OH⁸⁺ at a bond length of 0.25: a short moment bootstrap, with its complete proof

An electron moves around two fixed nuclei on the z axis: A, of charge 8, at z = −0.125, and B, of charge 1, at z = 0.125. Its distances are a from A and b from B. E is the ground-state energy. In atomic units, without the constant Coulomb energy between A and B,
  H = −∇²/2 + V, with V = −8/a − 1/b.
A large variational calculation gives a computed E, which guides the searches but is not used in the proofs. The task is to bound E from both sides without a basis set, by a proof that can be checked by hand.

The configurations are |a − b| ≤ 0.25 ≤ a + b. Let c = (a² + b² − 0.0625)/(2ab), the cosine of the angle between the directions to A and B. The lowest state is unique and has no nodes, so it is a function of a and b. With Δ = ∇²,
  |∇a|² = 1, |∇b|² = 1, ∇a·∇b = c, Δa = 2/a, Δb = 2/b.

Let ψ be the lowest state, ⟨X⟩ the mean of X with weight |ψ|², and g = ∇ ln ψ. For any function f, ⟨f(H − E)⟩ = 0, which after integrating by parts reads
  ⟨f|g|²/2 + f(V − E) − Δf/4⟩ = 0.
For any vector field Y, integrating by parts gives
  ⟨Y·g + div Y/2⟩ = 0,
where div(h∇v) = ∇h·∇v + hΔv. Here Y and ∇f must stay bounded near the charges, have no jumps, and grow at most like a power, so that no boundary term is left. The bootstrap keeps a few of these identities, forgets that they come from a wave function, and allows any probability distribution of the configuration and of g that satisfies them. The bound is the lowest energy of any allowed distribution. An identity that this distribution already satisfies can't improve it alone. One that it violates may not either, if other distributions tie with it. To prove a bound, add the identities with multipliers, so that f and Y become sums. Completing the square in g gives
  ⟨f(V − E) − Δf/4 + div Y/2 − |Y|²/(2f)⟩ ≤ 0, provided that f ≥ 0.
So if the function in these brackets is nowhere negative with E₀ in place of E, then (E − E₀)⟨f⟩ ≥ 0, and E ≥ E₀. “Proved” means that this was verified rigorously for all configurations by Bernstein subdivision. Proved bounds are rounded outwards, the window comes from the printed bounds, and its percentage is rounded up. Limits are for ε → 0⁺, and a vanishing probability can still add to a mean that is large there. The distributions are rounded, so they meet even the kept identities only to within about 3% of their terms.

Each round scans a list of 12 simple identities for single additions, taking each f with its matching Y. It also looks for groups, by adding all the identities up to some degree and, if they gain, dropping the least useful in turn. It sets aside additions that gain too little, are numerically doubtful, or would make more than 9 identities in all. Of the rest it keeps the one with the largest estimate of ln(old gap/new gap)/(n + 1), even if another has a better bound. Here n is the number of identities added, and the gap is to the computed E. Any other additions shown are picked afterwards, and only if their bounds are worse and don't nearly tie. The tests on the distributions also come afterwards, and play no part in the choice.

Start with (1), (2) and (3):
  (1) f = 1: ⟨|g|²⟩/2 − 8⟨1/a⟩ − ⟨1/b⟩ − E = 0.
  (2) Y = ∇a: ⟨∇a·g⟩ + ⟨1/a⟩ = 0.
  (3) Y = ∇b: ⟨∇b·g⟩ + ⟨1/b⟩ = 0.
With f = 1 and Y = 8∇a + ∇b, E ≥ −40.5 is proved.
The allowed distribution with the lowest energy is about this one (computed), which no wave function has:
  probability 1 at a = 0.2, b = 0.45 (on the axis, on the side of A), with g = −8∇a − ∇b
  probability 6.8ε at a = 0.25 + ε, b = ε (at B), with g = −8∇a − ∇b
  probability 4ε at a = ε, b = 0.25 + ε (at A), with g = −8∇a − ∇b

Round 1. Some of the candidate identities, tested on this distribution with E = −40.5:
  (4) f = b: ⟨b|g|²⟩/2 − ⟨1/b⟩/2 − 1 − 8⟨b/a⟩ − E⟨b⟩ = 0.
    Here the left side is 18.2 − 4.5 − 1.0 − 26.0 + 18.2 ≈ 4.9.
  (5) Y = b∇a: ⟨b∇a·g⟩ + ⟨b/a⟩ + ⟨c⟩/2 = 0.
    Here the left side is −4.05 + 3.25 + 0.50 ≈ −0.30.
  (6) Y = a∇a: ⟨a∇a·g⟩ + 3/2 = 0.
    Here the left side is −1.80 + 1.50 ≈ −0.30.
  (7) Y = b∇b: ⟨b∇b·g⟩ + 3/2 = 0.
    Here the left side is −4.05 + 1.50 ≈ −2.55.
  (8) f = a: ⟨a|g|²⟩/2 − ⟨1/a⟩/2 − 8 − ⟨a/b⟩ − E⟨a⟩ = 0.
    Here the left side is 8.10 − 4.50 − 8.00 − 2.14 + 8.10 ≈ 1.56.
  (9) Y = a∇b: ⟨a∇b·g⟩ + ⟨a/b⟩ + ⟨c⟩/2 = 0.
    Here the left side is −1.80 + 2.14 + 0.50 ≈ 0.84.
  (10) f = b²: ⟨b²|g|²⟩/2 − 3/2 − 8⟨b²/a⟩ − ⟨b⟩ − E⟨b²⟩ = 0.
    Here the left side is 8.2 − 1.5 − 10.1 − 0.5 + 8.2 ≈ 4.3.
  (11) Y = b²∇a: ⟨b²∇a·g⟩ + ⟨b²/a⟩ + ⟨bc⟩ = 0.
    Here the left side is −1.82 + 1.26 + 0.45 ≈ −0.11.
  (12) Y = b²∇b: ⟨b²∇b·g⟩ + 2⟨b⟩ = 0.
    Here the left side is −1.82 + 0.90 ≈ −0.92.
Adding identities to those kept so far would give (computed):
  (6), (8) and (9): E ≥ −37.5
  (4), (5), (6) and (7): E ≥ −36.4
  (10), (11) and (12): E ≥ −38.1
Keep (4), (5), (6) and (7). Leaving one of them out would give, for example (computed):
  (4), (5) and (6) alone: E ≥ −36.9
  (4), (5) and (7) alone: E ≥ −37.5
With none left out, the optimum is near f = 1 + 1.42b and Y = (7.07 − 0.988a + 15.1b)∇a + (1.78 − 2.02b)∇b.
The search goes on, and adds identities in one more round. A short proof is then sought for each round in turn, from the last back, and this is the latest round that gives one. The best bound proved along the way, by Bernstein subdivision, is E ≥ −36.32, with f = 1 − 1.2a + 1.74b and Y = (6.89 − 10.4a + 16b)∇a + (1.63 − b)∇b.

No short proof is found for E₀ = −36.5 or −36.7, so settle for E₀ = −37. Try larger and larger scales for the multipliers, rounding them to whole numbers one at a time and optimizing the rest again. The shortest proof found has f = 12 + 18b and Y = (86 − 12a + 184b)∇a + (23 − 24b)∇b. Then
  Δf = 36/b
  div Y = 172/a + 46/b − 108 + 368b/a + 184c
  |Y|² = (86 − 12a + 184b)² + (23 − 24b)² + 2c(23 − 24b)(86 − 12a + 184b)
  U = f(V − E₀) − Δf/4 + div Y/2 = −10/a + 2/b + 372 + 40b/a + 666b + 92c
No term of f is negative, so it remains to show that 2fU ≥ |Y|². Multiply by D = 8ab, which is positive:
  2DU = −46 + 32a − 160b + 736a² + 5952ab + 1376b² + 10656ab²
  D|Y|² = −989 + 138a − 1084b + 15824a² + 63256ab + 18032b² − 2208a³ + 832a²b + 242144ab² + 17344b³ + 3456a³b − 70656a²b² + 277760ab³ − 35328b⁴
  N = D(2fU − |Y|²) = 437 + 246a − 1664b − 6992a² + 8744ab − 4400b² + 2208a³ + 12416a²b − 7136ab² + 7424b³ − 3456a³b + 70656a²b² − 85952ab³ + 35328b⁴
Put a = v/4 + w and b = 1/4 − v/4 + w, with 0 ≤ v ≤ 1 and w ≥ 0. Then
  4N = 907v + 1516w + 6471v² − 27776vw + 16016w² − 10047v³ + 39036v²w − 4880vw² + 80960w³ + 3053v⁴ − 19144v³w + 17664v²w² + 23680vw³ + 66304w⁴
    Its terms come closest to cancelling near v = 1, w = 0.08, so try simple squares, including some that are small there, and choose among them by linear programming:
    = 220(4v − 11w − 4v² + 11vw)² + 20(1 − 10w)²(19v + 30w) + (1 − v)(523v + 816w + 3474v² + 467v³ + 8956vw²) + 4v + 100w + 1396w² + 316v²w + 1404vw² + 20960w³ + 216v³w + 23680vw³ + 66304w⁴
In the final forms, every term is a product of squares and of factors that are nonnegative in the allowed ranges, so N ≥ 0 everywhere, and E ≥ −37.

For an upper bound, try ψ = P exp(−S), with S = α(a + b) and P a polynomial. With the parameters optimized (computed), a constant polynomial gives −28.08. Add up to three more terms, one at a time, for as long as each closes at least 5% of the gap to the computed E and leaves the working short.
For the first of them, 13 candidates are tried. The best, and a few of those that do clearly worse, would give:
  (a − b)⁴: −28.20
  b⁴: −33.63
  b²: −35.24
Keep b².
The other 12 are tried for the next term, and are listed in the same way:
  a: −35.42
  ab: −35.52
  b⁴: −35.69
  a⁴: −35.27
Keep b⁴.
The other 11 are tried for the next term, and are listed in the same way:
  a: −35.72
  (a + b)²: −35.70
  (a − b)³: −35.73
  b³: −35.82
  a³: −35.69
Keep b³.

Take S = 39(a + b)/5 and P = 1 + 86b² + 623b⁴ − 241b³. By the variational principle E ≤ ⟨WP² + |∇P|²/2⟩/⟨P²⟩, where ⟨X⟩ is now the mean of X with weight exp(−2S). Here
  W = V + ΔS/2 − |∇S|²/2 = −1/(5a) + 34/(5b) − 1521(1 + c)/25
  P² = 1 + 172b² − 482b³ + 8642b⁴ − 41452b⁵ + 165237b⁶ − 300286b⁷ + 388129b⁸
  |∇P|²/2 = b²(172 − 723b + 2492b²)²/2
Put a = 0.125(λ + μ) and b = 0.125(λ − μ). The volume element is proportional to λ² − μ², with μ from −1 to 1 and λ from 1 to ∞. Every integrand is then a polynomial times exp(−kλ), and the integrals Aₙ of λⁿ exp(−kλ) obey Aₙ = A₀ + nAₙ₋₁/k.
With the exact means, ⟨P²⟩ ≈ 19.339 and ⟨WP² + |∇P|²/2⟩ ≈ −692.61, which proves E ≤ −35.81.

Together, −37 ≤ E ≤ −35.81, a window of 1.19. The continuum starts at 0, so the state is bound, and the window is at most 3.4% of its binding energy.